Building a superpotential for a potential that changes its power in two dimensions, one function at a time

In the continuum in two dimensions, H = −∇² + V(r) (ħ = 1, mass ½), with V(r) = 0.5√(1 + r). Bound the lowest level E with m = 0 and with |m| = 2 by factorizing H. Errors are relative to the kinetic energy.

Bounds are rounded outwards (lower ones down, upper ones up). Errors come from the printed numbers, unless stated otherwise.

For m = 0 and any φ(r), let A = d/dr − 1/(2r) + φ. On reduced radial functions H = A†A + L, where L = V + φ′ + φ/r − φ², so E ≥ inf L (Barta), as A†A ≥ 0. If the solution of Au = 0 has a finite norm and energy, it gives the upper bound ⟨L⟩. Maximizing inf L is a convex problem. Of 27 candidate terms, each step adds the one that does best and can be rounded and proved in interval arithmetic, with near ties going to the shorter formula. A few of the others, picked by rank, are compared with it, using unrounded and uncertified optima. The tables give each step's bounds, L at a few radii, and the time to round and prove the lower bound. Errors are measured from the middle of the node count's interval.

1. Alone, r e^(−0.2r) leaves an error of 16%. Using r/(25 + r²) instead would make it 3.3 times as large, and using r e^(−0.04r²) instead would make it 3.5 times as large. With φ = 0.26r e^(−0.2r), L = 0.5√(1 + r) + 0.52e^(−0.2r) − 0.052r e^(−0.2r) − 0.0676r²e^(−0.4r) ≥ 1.015, tightest at r ≈ 2.7.
2. Adding r e^(−4r²) removes 17% of the error. That gain would be 92% as large with e^(−2r), 79% with 1/√r and under 1% with 1/r. With φ = 0.245r e^(−0.2r) + 0.02r e^(−4r²), L = 0.5√(1 + r) + 0.49e^(−0.2r) − 0.049r e^(−0.2r) − 0.060025r²e^(−0.4r) + 0.04e^(−4r²) − 0.16r²e^(−4r²) − 0.0098r²e^(−r(0.2 + 4r)) − 0.0004r²e^(−8r²) ≥ 1.019, tightest at r ≈ 0.61 and 2.3.
3. Adding r/√(100 + r²) removes 41% of the error. That gain would be 94% as large with r e^(−0.1r), under 1% with 1/√r and under 1% with a constant. With φ = 0.2r e^(−0.2r) + 0.022r e^(−4r²) + 0.424r/√(100 + r²), φ′ = 0.04(5 − r)e^(−0.2r) + 0.022(1 − 8r²)e^(−4r²) + 42.4/(100 + r²)^(3/2) and L ≥ 1.027, tightest at r ≈ 0.54 and 3.3.
4. Adding r/(25 + r²) removes 91% of the error. That gain would be 99.9% as large with r/√(25 + r²). With φ = 0.315r e^(−0.2r) + 0.007r e^(−4r²) + 0.795r/√(100 + r²) − 3.32r/(25 + r²), φ′ = 0.063(5 − r)e^(−0.2r) + 0.007(1 − 8r²)e^(−4r²) + 79.5/(100 + r²)^(3/2) + 3.32(5 + r)(r − 5)/(25 + r²)² and L ≥ 1.0374, tightest at r ≈ 0 and 1.9.

A validated node count gives 1.0384239 < E < 1.0384240, with a kinetic energy near 0.149.
step | lower | error | upper | error | L(0.2) | L(0.98) | L(2.1) | L(3.6) | L(7) | time
1 | 1.015 | 16% | u ∉ L² | – | 1.035 | 1.045 | 1.022 | 1.027 | 1.251 | 20 ms
2 | 1.019 | 13% | u ∉ L² | – | 1.035 | 1.025 | 1.020 | 1.041 | 1.272 | 50 ms
3 | 1.027 | 7.7% | 1.03907 | 0.43% | 1.038 | 1.040 | 1.037 | 1.028 | 1.156 | 80 ms
4 | 1.0374 | 0.69% | 1.038458 | 0.023% | 1.0425 | 1.0385 | 1.0375 | 1.0380 | 1.0693 | 80 ms

Refitting without one term multiplies the final unrounded error by 31 (r e^(−0.2r)), 2.3 (r e^(−4r²)), 18 (r/√(100 + r²)) and 11 (r/(25 + r²)).

For |m| = 2, L = V + φ′ + 5φ/r − φ².

1. Alone, r e^(−0.1r) leaves an error of 8.8%. Using r/√(1 + r²) instead would make it 2.5 times as large, and using a constant instead would make it 2.7 times as large. With φ = 0.169r e^(−0.1r), L = 0.5√(1 + r) + 1.014e^(−0.1r) − 0.0169r e^(−0.1r) − 0.028561r²e^(−0.2r) ≥ 1.512, tightest at r ≈ 0 and 6.5.
2. Adding r e^(−0.01r²) removes 47% of the error. That gain would be 66% as large with e^(−r). With φ = 0.3r e^(−0.1r) − 0.106r e^(−0.01r²), L = 0.5√(1 + r) − 0.636e^(−0.01r²) + 0.00212r²e^(−0.01r²) + 1.8e^(−0.1r) − 0.03r e^(−0.1r) − 0.011236r²e^(−0.02r²) + 0.0636r²e^(−0.01r(10 + r)) − 0.09r²e^(−0.2r) ≥ 1.523, tightest at r ≈ 5.4.
3. Adding r/(25 + r²) removes 98% of the error. That gain would be 93% as large with r e^(−0.04r²). With φ = 0.2987r e^(−0.1r) − 0.0767r e^(−0.01r²) − 1.236r/(25 + r²), φ′ = 0.02987(10 − r)e^(−0.1r) + 0.001534(r² − 50)e^(−0.01r²) + 1.236(5 + r)(r − 5)/(25 + r²)² and L ≥ 1.53518, tightest at r ≈ 4.7 and 8.7.

A validated node count gives 1.535481 < E < 1.535482, with a kinetic energy near 0.267.
step | lower | error | upper | error | L(2) | L(3.7) | L(5.4) | L(7.4) | L(10) | time
1 | 1.512 | 8.8% | u ∉ L² | – | 1.592 | 1.555 | 1.520 | 1.517 | 1.583 | 10 ms
2 | 1.523 | 4.7% | u ∉ L² | – | 1.605 | 1.541 | 1.524 | 1.535 | 1.545 | 30 ms
3 | 1.53518 | 0.11% | u ∉ L² | – | 1.53843 | 1.53532 | 1.53522 | 1.53534 | 1.53611 | 0.1 s

At step 2 the dual optimum (uncertified), the lowest-energy distribution that these terms can't rule out, puts probabilities 0.990 and 0.010 at r ≈ 5.28 and 12.8. Its ⟨r⟩ ≈ 5.36 and ⟨V⟩ ≈ 1.26 compare with the true 5.56 and 1.27.